Inner projections for two particles on a sphere, with Rydberg-dressed repulsion

Two spin-½ fermions on the surface of a sphere in ℝ³ have H = −½(∇₁² + ∇₂²) + V, with V = 10/(1 + r⁶) along the chord r, for unit radius. E is the lowest level of symmetry ³Pᵉ, whose states are functions of r times x₁y₂ − x₂y₁.

Bounds are rounded outwards (lower ones down, upper ones up). Gaps come from the printed numbers.

Write the state as f(r) times the free state with orbital momenta 1 and 1. On f, H = 2 + K + V, and means ⟨…⟩ have the weight r³(4 − r²) on [0, 2]. Here Krᵏ = ¼k(k + 6) rᵏ − k(k + 2) rᵏ⁻², so Kr² = −8 + 4r² and Kr³ = −15r + (27/4)r³. Its levels are 0, 4, 10, … ⟨Krᵏ⟩ = 0 and ⟨r⟩ = 48/35 give ⟨r²⟩ = 2, ⟨r³⟩ = 64/21, ⟨r⁴⟩ = 24/5, ⟨r⁵⟩ = 256/33, ⟨r⁶⟩ = 64/5, ⟨r⁷⟩ = 3072/143, ⟨r⁸⟩ = 256/7, ⟨r⁹⟩ = 4096/65, ⟨r¹⁰⟩ = 768/7, ⟨r¹¹⟩ = 16384/85 and ⟨r¹²⟩ = 1024/3.

Schwarz's inequality gives V ≥ |g⟩⟨g|/⟨g²/V⟩ for any g. Choosing g = (K − ε)f makes this weaker repulsion solvable: it lifts as many of K's levels above ε as the quadratic form G = ⟨fg⟩ + ⟨g²/V⟩ has negative directions. Try f = 1, with Kf = 0 and 1/V = (1 + r⁶)/10:
⟨(1 + r⁶)f²⟩ = ⟨1 + r⁶⟩ = 1 + 64/5 = 69/5.
So G = (69/50)ε² − ε, negative from 0 to 0.725. Hence E − 2 ≥ 0.724.

At ε = 1.441, one level must be lifted:
f = 1 + 15.7r² − 3.14r³
g = −127.041 + 47.1r + 40.1763r² − 16.67026r³
⟨fg⟩ ≈ −573.818
⟨g²/V⟩ ≈ 573.639.
G ≈ −0.179 < 0, so E − 2 ≥ 1.441. Bazley's projection on 1, 2, 4, 8 and 16 of K's eigenfunctions gives 0.724, 1.372, 1.447, 1.45762 and 1.457741281.

Building f from the first n of 1, r², r³, …, with Rayleigh–Ritz in the same, encloses E − 2. Gaps are relative to V's shift of this level, about 1.46.
n | lower | upper | gap | time
2 | 1.372 | 1.465 | 6.4% | 10 ms
3 | 1.441 | 1.462 | 1.4% | 0.18 s
4 | 1.4497 | 1.4582 | 0.58% | 90 ms
6 | 1.4567 | 1.4578 | 0.075% | 20 ms
8 | 1.45761 | 1.45775 | 0.0096% | 40 ms
12 | 1.4577394 | 1.4577414 | 0.00014% | 80 ms
16 | 1.457741273 | 1.457741296 | 1.6×10⁻⁶% | 0.14 s
So, with Bazley's lower bound, 3.457741281 ≤ E ≤ 3.457741296.